A Delsarte–Yudin test of the axes through an eigenspace embedding of the large Witt graph as a ground state of 1/r⁴ on ℝP²²

N = 759 undirected axes in ℝ²³ act as classical particles. Two at an angle θ have the distance r = sin θ. The energy E sums 1/r⁴ over all 287661 pairs, and E₀ is its minimum. The candidate is the axes through the vertices of the large Witt graph, which is distance-regular with intersection array {30, 28, 24; 1, 3, 15}, projected on the eigenspace −15 of its adjacency matrix and normalized.

Bounds are rounded outwards (lower ones down, upper ones up). Unlike other decimals, differences from a bound (also as percentages) use its printed value, and shares of the slack are rounded so that they add up.

A vertex has 30, 280, 448 others at graph distances 1, 2, 3. The eigenvalue equation for the inner products t_i at distance i reads 30t₁ = −15, 1 + t₁ + 28t₂ = −15t₁, 3t₁ + 3t₂ + 24t₃ = −15t₂, so they are −1/2, 1/4, −1/8. Their squares sum to 33 over all vertices, which confirms the dimension 759/33 = 23. For axes these inner products are squared.

With t = cos²θ, a pair has f(t) = 1/(1 − t)². The zonal polynomials of ℝP²² are P₁ = (23t − 1)/22, P₂ = (225t² − 50t + 1)/176, P₃ = (8091t³ − 3915t² + 405t − 5)/4576, P₄ = (49445t⁴ − 39556t³ + 8990t² − 580t + 5)/18304, P₅ = (164021t⁵ − 189255t⁴ + 71610t³ − 10230t² + 465t − 3)/36608, … Decimals are calculated from unrounded values, and then rounded.
t | partners n | f | P₁ | P₂ | P₃ | P₄ | P₅
1/64 | 448 | 4096/3969 | −41/1408 | 1121/720896 | 8.8107×10⁻⁵ | −0.00011012 | 5.5455×10⁻⁵
1/16 | 280 | 256/225 | 7/352 | −29/4096 | 0.0015286 | −0.00027511 | 2.3303×10⁻⁵
1/4 | 30 | 16/9 | 19/88 | 41/2816 | −1409/292864 | −779/4685824 | 0.00037371
So E/N = ½ Σ n f = 1182544/2835. The candidate's structure factors S_k = 1 + Σ n P_k are S₁ = 0, S₂ = 1701/11264, S₃ = 1.3231, S₄ = 0.86865, S₅ = 1.0426, so it's a 1-design. Any configuration's S_k are sums of squares, and for h = Σ c_k P_k,
2E/N = 759c₀ − h(1) + Σ n (f − h) + Σ_(k≥1) c_k S_k.
A bound needs h ≤ f and c₁, c₂, … ≥ 0.

Interpolating f at its own 1/64, 1/64, 1/16, 1/16, 1/4, 1/4 gives Newton coefficients 4096/3969, 524288/250047, 3.41073, 4.89057, 8.6082, 14.2609, and h = 1.10826 + 2.9078 P₁ + 5.36905 P₂ + 7.58255 P₃ + 7.13338 P₄ + 3.18289 P₅. It proves E₀/N ≥ 406.94, and misses the candidate by (c₂S₂ + c₃S₃ + c₄S₄ + c₅S₅)/2 ≈ 10.2.

In an ideal 2-design, the 758 partners would have Σt = 32, Σt² = 74/25. Radau quadrature puts them at 0 and the root of 400t − 37, that is at 0, 0.0925, with weights 412.05, 345.95. Let h touch f nearby. The divided differences of f at 0, 1/10, 1/10 are
order 0: 1, 100/81, 100/81
order 1: 190/81, 2000/729
order 2: 2900/729
Newton's products expand as
t = 1/23 + (22/23) P₁
t(t − 1/10) = 1/1150 + (121/1035) P₁ + (176/225) P₂
So h = 18535/16767 + (408760/150903) P₁ + (20416/6561) P₂. The slack f − h = (100/729)t(t − 1/10)²(38 − 29t)/(1 − t)² is nonnegative on [0, 1). Hence E₀/N ≥ (759c₀ − h(1))/2 = (759 × 18535/16767 − 187/27)/2, and
416.05 ≤ E₀/N ≤ 417.13.

These bounds differ by 1.08, which is 37% of the 2.94 saved over random positions. Of the slack, 12.4% comes from t = 1/64, 6.5% from t = 1/16, 59.1% from t = 1/4 and 22.0% from S₂.

Lower degrees give 413.1 (degree 1, contacts at 0.042).